Bounds on the charge dispersion of a superconducting island with Josephson energy −30 cos φ + 0.2 cos 2φ + 6 cos 6φ

A superconducting island has H = 4(n − g)² + V in units of its charging energy e²/2C, with V = −30 cos φ + 0.2 cos 2φ + 6 cos 6φ. The phase φ has period 2π, and n = −i d/dφ counts Cooper pairs, with no cut-off. The offset charge is g. Bound the charge dispersion, Δ, which is the ground energy at g = ½ minus that at g = 0.

Bounds, including derived ones, are rounded outwards (lower ones down, upper ones up). The relative width of Δ's interval comes from the printed numbers.

Gauging g away makes ψ periodic at g = 0 and antiperiodic at g = ½. Let E₀ be the lowest periodic level, and E₊ and E₋ the lowest even and odd antiperiodic ones, so that Δ = min(E₊, E₋) − E₀. In z = cos φ, V = 192z⁶ − 288z⁴ + 108.4z² − 30z − 6.2. Each of these states has the sign of a known function G, so μₜ = ∫zᵗ Gψ dφ are moments of a positive measure (Handy and Bessis). Write (H − E)Gh = GR, with primes for d/dz. Then ∫GRψ = 0 for h = zᵗ is their recursion, and their Hankel minors are nonnegative.
For E₀, with G = 1 and μ₀ = 1:
  R = (4z² − 4)h″ + 4zh′ + (192z⁶ − 288z⁴ + 108.4z² − 30z − 6.2 − E)h
  192μₜ₊₆ − 288μₜ₊₄ + 108.4μₜ₊₂ − 30μₜ₊₁ + [0.2(20t² − 31) − E]μₜ − 4t(t − 1)μₜ₋₂ = 0
  μ₆ = (31 + 5E + 150μ₁ − 542μ₂ + 1440μ₄)/960
  μ₇ = (11μ₁ + 5Eμ₁ + 150μ₂ − 542μ₃ + 1440μ₅)/960
  μ₈ = (173 + 15E + 450μ₁ − 1724μ₂ + 10Eμ₂ + 300μ₃ + 3236μ₄)/1920
  μ₄μ₆ − μ₅² = (31μ₄ + 5Eμ₄ + 150μ₁μ₄ − 542μ₂μ₄ + 1440μ₄² − 960μ₅²)/960 ≥ 0
For E₊, with G = cos(φ/2) and μ₀ = 1:
  R = (4z² − 4)h″ + (8z − 4)h′ + (192z⁶ − 288z⁴ + 108.4z² − 30z − 5.2 − E)h
  192μₜ₊₆ − 288μₜ₊₄ + 108.4μₜ₊₂ − 30μₜ₊₁ + [0.4(10t² + 10t − 13) − E]μₜ − 4tμₜ₋₁ − 4t(t − 1)μₜ₋₂ = 0
  μ₆ = (26 + 5E + 150μ₁ − 542μ₂ + 1440μ₄)/960
  μ₇ = (20 − 14μ₁ + 5Eμ₁ + 150μ₂ − 542μ₃ + 1440μ₅)/960
  μ₈ = (158 + 15E + 530μ₁ − 1814μ₂ + 10Eμ₂ + 300μ₃ + 3236μ₄)/1920
  μ₄μ₆ − μ₅² = (26μ₄ + 5Eμ₄ + 150μ₁μ₄ − 542μ₂μ₄ + 1440μ₄² − 960μ₅²)/960 ≥ 0
For E₋, with G = sin(φ/2) and μ₀ = 1:
  R = (4z² − 4)h″ + (8z + 4)h′ + (192z⁶ − 288z⁴ + 108.4z² − 30z − 5.2 − E)h
  192μₜ₊₆ − 288μₜ₊₄ + 108.4μₜ₊₂ − 30μₜ₊₁ + [0.4(10t² + 10t − 13) − E]μₜ + 4tμₜ₋₁ − 4t(t − 1)μₜ₋₂ = 0
  μ₆ = (26 + 5E + 150μ₁ − 542μ₂ + 1440μ₄)/960
  μ₇ = (−20 − 14μ₁ + 5Eμ₁ + 150μ₂ − 542μ₃ + 1440μ₅)/960
  μ₈ = (158 + 15E + 370μ₁ − 1814μ₂ + 10Eμ₂ + 300μ₃ + 3236μ₄)/1920
  μ₄μ₆ − μ₅² = (26μ₄ + 5Eμ₄ + 150μ₁μ₄ − 542μ₂μ₄ + 1440μ₄² − 960μ₅²)/960 ≥ 0

An h with R > 0 contradicts this, and so excludes E. For G = 1 and E = −20,
  h = z⁶ − 1.4z⁴ − 0.34z³ − 0.4z + 0.02
  h′ = 6z⁵ − 5.6z³ − 1.02z² − 0.4
  h″ = 30z⁴ − 16.8z² − 2.04z
  R = 192z¹² − 556.8z¹⁰ − 65.28z⁹ + 511.6z⁸ − 8.88z⁷ + 9.88z⁶ + 120.344z⁵ − 224.48z⁴ − 60.292z³ + 81.368z² + 0.44z + 0.276
R is positive for −1 < z < 1, with minimum 0.079 at z ≈ 0.743. Here h changes sign at z ≈ 0.0499. Kept only where h < 0, so that hR < 0, the test function is a trial state of energy below E, so E₀ < −20.
For G = cos(φ/2) and E = −23.7,
  h = −z⁶ + 2z⁴ − z³ + 0.5z² − 0.1z + 0.353
  h′ = −6z⁵ + 8z³ − 3z² + z − 0.1
  h″ = −30z⁴ + 24z² − 6z + 1
  R = −192z¹² + 672z¹⁰ − 192z⁹ − 588.4z⁸ + 298.8z⁷ − 45.924z⁶ − 115.6z⁵ + 299.536z⁴ − 124.34z³ − 21.4848z² + 6.76z + 2.9305
R is positive for −1 < z < 1, with minimum 0.019 at z ≈ 0.943. As h > 0 too, the local energy E + R/h exceeds E, and E₊ > −23.7 (Barta).
The table has the best bounds found as more moments are used, each with an exactly checked h. Diagonalization guides the search for E.

moments up to | E₀ | E₊ | E₋ | Δ | seconds
z⁶ | [−32.4, 36.4] | [−31.4, 37.6] | [−31.4, 37.5] | ≤ 69.9 | 0.1
z⁸ | [−28.4, −15.2] | [−28.2, −16.3] | [−17.5, 0.7] | ≤ 12.1 | 0.1
z¹⁰ | [−27.8, −17.0] | [−27.1, −17.6] | [−11.9, −2.3] | ≤ 10.2 | 0.1
z¹² | [−23.8, −20.7] | [−23.4, −21.6] | [−11.0, −4.1] | ≤ 2.2 | 0.1
z¹⁶ | [−22.59, −22.39] | [−22.56, −22.41] | [−8.72, −8.60] | ≤ 0.18 | 0.2
z²⁰ | [−22.4889, −22.4873] | [−22.4887, −22.4874] | [−8.6551, −8.6473] | ≤ 0.0015 | 0.4
z²⁴ | [−22.48820, −22.48805] | [−22.488125, −22.488054] | [−8.65106, −8.65078] | ≤ 0.000146 | 0.6
z²⁸ | [−22.4881248, −22.4881226] | [−22.4880886, −22.4880871] | [−8.6509315, −8.65093048] | [0.0000340, 0.0000377] | 0.9
z³² | [−22.4881237311, −22.4881237252] | [−22.4880878332, −22.4880878296] | [−8.650930964, −8.650930927] | [0.0000358920, 0.0000359015] | 1

The last interval for Δ has a width of 2.6×10⁻⁴ times its midpoint. At g = ½ the ground state is even about φ = 0 in this gauge, and the first excitation energy lies in [13.8371568656, 13.8371569062].

The same method gives Δ as the capacitance is scaled, with V and the unit of energy kept. The factors 2 and 3 were not tried, as diagonalization gives too small a Δ there.

factor | Δ
0.5 | [0.00378231, 0.00378295]
1 | [0.0000358920, 0.0000359015]